Heat-bath dynamics of the Blume–Emery–Griffiths chain

Each site of an infinite chain has a spin +, 0 or −. A configuration's weight has a factor 4 for each bond ++ or −−, 4 for each spin 0 and 2 for each spin +. At rate 1 each site is redrawn given all the others. Bound the generator's gap Δ in equilibrium.

All bounds are rounded outwards (lower ones down, upper ones up). The percentage width comes from the printed bounds, as does the percentage after “at least”, which is rounded down.

Minus the generator is H = Σhᵢ, with projectors hᵢ = 1 − (conditional average over site i). In each context, with a dot for that site, the odds of +:0:− are
32:4:1 in +·+
8:4:1 in +·0 0·+
2:1:1 in +·− −·+
2:4:1 in 0·0
1:2:2 in 0·− −·0
1:2:8 in −·−

Path coupling gives Δ ≥ κ if a one-site difference between two copies always heals faster, by κ, than it spreads. The difference heals at rate 1, and spreads at the total variation by which it shifts a neighbour's law. When the site beyond is +, 0, −, that is:
difference | either side | worst total
+/0 | 120/481, 30/91, 3/10 | 60/91
+/− | 27/74, 27/65, 21/44 | 21/22
0/− | 9/52, 9/35, 18/55 | 36/55
So κ = 1 − 21/22 = 1/22.

On 2 free sites (in parentheses) between fixed ones, the slowest blocks of H are
0(++,+0,+−,0+,00,0−,−+,−0,−−)− (and 1 more with this spectrum): eigenvalues 0, 0.596, 0.801, 1.20, 1.40, …
−(++,+0,+−,0+,00,0−,−+,−0,−−)−: [[220,−55,−55,−55,0,0,−55,0,0], [−110,341,−55,0,−88,0,0,−88,0], [−110,−55,365,0,0,−40,0,0,−160], [−110,0,0,341,−88,−88,−55,0,0], [0,−44,0,−44,264,−88,0,−88,0], [0,0,−20,−44,−88,312,0,0,−160], [−110,0,0,−55,0,0,365,−40,−160], [0,−44,0,0,−88,0,−20,312,−160], [0,0,−20,0,0,−40,−20,−40,120]]/220, characteristic polynomial x(x − 2)⁴(110x² − 151x + 50)(110x² − 289x + 188), eigenvalues 0, 0.558, 0.815, 1.18, 1.44, …

A short certificate, checked exactly, is M = {h₁,h₂} + ΣᵢΣ_P aᵢ(P) Pᵢ ≥ 0, where h = ΣP, with one projector P for each context:
context | a₁, a₂ | 1 − Σa
+·+, −·− | 0.38, 0.37 | 0.25
+·0 | 0.3, 0.45 | 0.25
+·− | 0.2, 0.55 | 0.25
0·+ | 0.43, 0.32 | 0.25
0·0 | 0.4, 0.35 | 0.25
0·− | 0.29, 0.46 | 0.25
−·+ | 0.56, 0.19 | 0.25
−·0 | 0.46, 0.29 | 0.25
The anticommutators have total weight 1 at distance 1, as in H², and farther terms commute and have products ≥ 0. So the translates of M add up to at most H² − 0.25H, and Δ ≥ 0.25.

The transfer matrix on +, 0, − is [[8,4,1], [2,4,1], [2,4,4]]. From (x − 4)(x² − 12x + 18) = 0 its top eigenvalue is 6 + 3√2, with left vector (1, 0.8284, 0.2929) and right (1, 0.4142, 0.5858). Unrounded, these give P(++) = 0.516, P(+0) = 0.107, P(+−) = 0.038, P(0+) = 0.107, P(00) = 0.088, P(0−) = 0.031, P(−+) = 0.038, P(−0) = 0.031, P(−−) = 0.044.

Upper bounds. A test function Σₓe^(ikx)uₓ gives Δ ≤ f/S, its Dirichlet form over its variance, per site. Below, [w] is 1 where the string w occurs and 0 elsewhere. For u = spin at k = 0, f sums probability × rate × |change|² over one direction of each move that contributes: +(0→+)+ 0.05034 × 32/37 × 1; +(0→+)0 0.04171 × 8/13 × 1; +(0→+)− 0.01474 × 1/2 × 1; +(−→+)+ 0.01259 × 32/37 × 4; +(−→+)0 0.01043 × 8/13 × 4; +(−→+)− 0.01474 × 1/2 × 4; +(−→0)+ 0.01259 × 4/37 × 1; +(−→0)0 0.01043 × 4/13 × 1; +(−→0)− 0.01474 × 1/4 × 1; 0(0→+)+ 0.04171 × 8/13 × 1; 0(0→+)0 0.03455 × 2/7 × 1; 0(0→+)− 0.01222 × 1/5 × 1; 0(−→+)+ 0.01043 × 8/13 × 4; 0(−→+)0 0.008637 × 2/7 × 4; 0(−→+)− 0.01222 × 1/5 × 4; 0(−→0)+ 0.01043 × 4/13 × 1; 0(−→0)0 0.008637 × 4/7 × 1; 0(−→0)− 0.01222 × 2/5 × 1; −(0→+)+ 0.01474 × 1/2 × 1; −(0→+)0 0.01222 × 1/5 × 1; −(0→+)− 0.004319 × 1/11 × 1; −(−→+)+ 0.01474 × 1/2 × 4; −(−→+)0 0.01222 × 1/5 × 4; −(−→+)− 0.01727 × 1/11 × 4; −(−→0)+ 0.01474 × 1/4 × 1; −(−→0)0 0.01222 × 2/5 × 1; −(−→0)− 0.01727 × 2/11 × 1. S is the Fourier sum of the covariances at all distances, and both come from unrounded values. The best few distinct bounds from each length of string, with k the best multiple of π/2 or π/3 for each u:
u | mean | covariance at distance 0, 1, … | k | S | f | Δ ≤
spin | 0.547 | 0.474, 0.185, 0.0723 | 0 | 1.082 | 0.3473 | 0.321
[+] | 0.660 | 0.224, 0.0798, 0.0298 | 0 | 0.4809 | 0.1722 | 0.359
[−] | 0.113 | 0.100, 0.0314, 0.0109 | 0 | 0.1982 | 0.08038 | 0.406
[+] − [0] | 0.434 | 0.699, 0.202, 0.0670 | 0 | 1.315 | 0.5794 | 0.441
[++] | 0.516 | 0.250, 0.137, 0.0487 | 0 | 0.680 | 0.311 | 0.458
[−−] | 0.0442 | 0.0423, 0.0153, 0.00479 | 0 | 0.0878 | 0.0556 | 0.634
[+++] | 0.403 | 0.241, 0.152, 0.0835 | 0 | 0.808 | 0.449 | 0.556
[−−−] | 0.0173 | 0.0170, 0.00645, 0.00234 | 0 | 0.03682 | 0.03155 | 0.857
Optimizing u on 2, 3, 4, 5 sites (6, 18, 54, 162 parameters, 0.09 s) gives Δ ≤ 0.3202, 0.3185, 0.3180, 0.3179 at k = 0.

Lower bounds. Let εₘ be the least nonzero level of m consecutive terms with the worst fixed boundary. Terms more than 1 apart commute, so their products are ≥ 0, and ‖h‖ ≤ 1. Squaring the block and adding its translates, as Knabe did, then gives Δ ≥ (mεₘ − 1)/(m − 1). Gosset and Mozgunov's weights j(m + 1 − j) on the terms give (35/32)(ε₅ − 1/7) at m = 5. More flexibly, a semidefinite program makes Σᵢⱼhᵢhⱼ/(m − |i − j|) − γΣhᵢ/m + Y⊗1 − 1⊗Y ≥ 0 on the block, where Y acts on the excited states of m − 1 terms, within each class of strings that they connect. Over all translates Y cancels and only distant products are missing, so H² ≥ γH and Δ ≥ γ.
m | largest matrix | εₘ ≥ | that boundary | Knabe | Gosset–Mozgunov | unknowns in Y | γ | seconds
2 | 9 | 0.5577 | −…− | 0.1154 | 0.1154 | 27 | 0.254 | 0.04
3 | 27 | 0.4189 | −…− | 0.128 | 0.165 | 324 | 0.295 | 0.1
4 | 81 | 0.3664 | −…− | 0.1552 | 0.198 | 3159 | 0.3114 | 8
5 | 243 | 0.3442 | −…− | 0.180 | 0.220 | – | not run | 0.2

What mattered at m = 3. Each version of that inequality is limited by a worst block state (uncertified), whose products at distance 0, 1, … add up to about the best γ, in units of its energy. With Y = 0 it has 25, 50, 25% of its energy on successive terms, whereas Y forces equal shares.
version | % of its energy in the leading contexts | products by distance | γ
Y = 0 | −·−: 26, +·−: 17, −·+: 17, 0·−: 14, the rest: 26 | 1.000, −0.872, 0.002 | 0.130
no products beyond distance 1 | +·−: 15, −·+: 15, 0·−: 13, −·0: 13, the rest: 44 | 1.000, −0.739 | 0.261
full | +·−: 15, −·+: 15, +·+: 13, +·0: 12, the rest: 45 | 1.000, −0.714, 0.010 | 0.295

So 0.3114 ≤ Δ ≤ 0.3179, a width of 2.0% of the upper bound. The level ε₅ exceeds Δ by at least 8.2%.